Bounds on the spread of a π₁ hole in nitrosobenzene

Nitrosobenzene, C₆H₅NO, has the SMILES O=Nc1ccccc1, whose order numbers its heavy atoms. It is held planar, with these (y, z) in Å: O1 (0.37, 3.23), N2 (−0.58, 2.47), C3 (−0.24, 1.07), C4 (1.08, 0.59), C5 (1.29, −0.79), C6 (0.21, −1.67), C7 (−1.10, −1.19), C8 (−1.33, 0.19). Hydrogens lie on the outer bisectors, with C–H = 1.09 Å. Ĥ is the Coulomb Hamiltonian of 8 π electrons (48 more are frozen) in 8 orbitals: π₁² π₂² π₃² π₄² of Hartree–Fock (RHF) in cc-pVDZ, and the 4 virtual π combinations closest to the STO-3G space. Its rounded integrals define a finite-basis problem, not the continuum one. Energies are in eV, with totals counted from E(RHF) = −359.373 Eh. The Fock levels are π₁ −16.25 (41% on O1), π₂ −13.91, π₃ −9.73 (28% on C5), π₄ −9.67 (33% on C7), π₅ 3.29 (33% on N2), π₆ 5.97 (26% each on C5 and C8), π₇ 7.19 (25% on C6) and π₈ 12.28. Percentages are uncertified weights of orbitals on atoms and, below, of vectors in excitations i → a of the RHF determinant (only the largest are listed).

ψ is the lowest of 1764 ¹A′ states (in Cs). An electron is suddenly removed from π₁. Bound the probability F(t) that the ion is left less than t above ψ, from k Lanczos steps on the normalized hole state. Their diagonal and off-diagonal elements a_k and b_k are fixed by its first 2k energy moments (ψ comes from an untimed, verified diagonalization). Bounds are rounded outwards. Widths are taken from the printed bounds; other table entries, intermediate steps and diagnostics use unrounded values.

The π₁ spin orbital has occupation 0.9595, and its hole spreads over 2352 ²A″ states with mean a₁ = 17.331, against Koopmans' 16.25. The variance, b₁² = 3.342², is 28% π₁ π₃ → π₅, 13% π₁ π₄ → π₅ and 8.1% π₁ π₂ → π₅. By Cantelli, F(13) ≤ 3.342²/(3.342² + 4.331²) ≈ 0.374 and F(25) ≥ 7.669²/(3.342² + 7.669²) ≈ 0.840.

With a₂ = 22.284 and b₂ = 7.522, the orthonormal polynomials at t = 19 are p₁ = 1.669/3.342 = 0.4994 and p₂ = (−3.284×0.4994 − 3.342)/7.522 = −0.6623. So a line at 19 can hold at most 1/(1 + 0.4994² + 0.6623²) ≈ 0.593. It does so when the Lanczos matrix is extended to 3×3 with the diagonal element 19 − 7.522×0.4994/(−0.6623) ≈ 24.7, which gives the rounded weights 0.3830 at 13.8, 0.5925 at 19 and 0.0245 at 31.4. By the Chebyshev–Markov–Stieltjes inequalities, its weight below t, without and with that line, encloses the true one: F(19) is in [0.382, 0.976]. No gap is needed.

The chain goes on with (a, b) = (30.1, 9.5), (38.3, 10.3), …, and 32 steps take 86 ms. The table bounds F(t), and its last row the most that any cell of a fine partition of the energy axis can hold:
t | k = 1 | k = 2 | k = 4 | k = 8 | k = 16 | k = 32
13 | [0, 0.374] | [0, 0.250] | [0, 0.137] | [0, 0.071] | [0, 0.008] | [0, 0.003]
15 | [0, 0.673] | [0, 0.650] | [0.046, 0.554] | [0.173, 0.473] | [0.327, 0.391] | [0.352, 0.362]
16 | [0, 0.864] | [0, 0.855] | [0.189, 0.631] | [0.285, 0.532] | [0.347, 0.444] | [0.354, 0.409]
17 | [0, 0.991] | [0.059, 0.930] | [0.286, 0.728] | [0.335, 0.628] | [0.362, 0.561] | [0.395, 0.513]
18 | [0.038, 1] | [0.218, 0.959] | [0.349, 0.859] | [0.372, 0.798] | [0.416, 0.696] | [0.462, 0.621]
19 | [0.199, 1] | [0.382, 0.976] | [0.415, 0.961] | [0.436, 0.950] | [0.493, 0.908] | [0.538, 0.836]
21 | [0.546, 1] | [0.610, 0.995] | [0.716, 0.984] | [0.800, 0.974] | [0.874, 0.965] | [0.908, 0.960]
25 | [0.840, 1] | [0.843, 1] | [0.928, 0.994] | [0.941, 0.988] | [0.954, 0.979] | [0.960, 0.972]
any one line | ≤ 1 | ≤ 0.90 | ≤ 0.56 | ≤ 0.53 | ≤ 0.43 | ≤ 0.36

Diagonalization (uncertified) finds the main lines 0.35 at 13.93 (35% π₁ hole), 0.10 at 17.67 (14% π₁ π₂ → π₅), 0.24 at 19.18 (20% π₁ hole) and 0.081 at 19.33 (6.8% π₂ π₄ → π₆). The widest interval left, at t = 19, is 0.18 eV from the line at 19.18. At k = 16, the moments prove that no state of the ion holds half of the π₁ hole, so the orbital picture fails for it.

For each hole, the same bounds on F at a window's two ends bound the weight in it:
hole | occupation | a₁ | b₁ | k | heaviest Ritz line | window | weight in it
π₁ | 0.960 | 17.33 | 3.34 | 32 | 0.354 at 13.93 | 12 to 16 | [0.354, 0.409]
π₂ | 0.975 | 14.37 | 3.15 | 32 | 0.707 at 12.62 | 11 to 15 | [0.728, 0.731]
π₃ | 0.959 | 10.39 | 3.24 | 32 | 0.657 at 9.62 | 8 to 12 | [0.938, 0.939]
π₄ | 0.959 | 10.33 | 3.09 | 32 | 0.653 at 9.58 | 8 to 12 | [0.941, 0.942]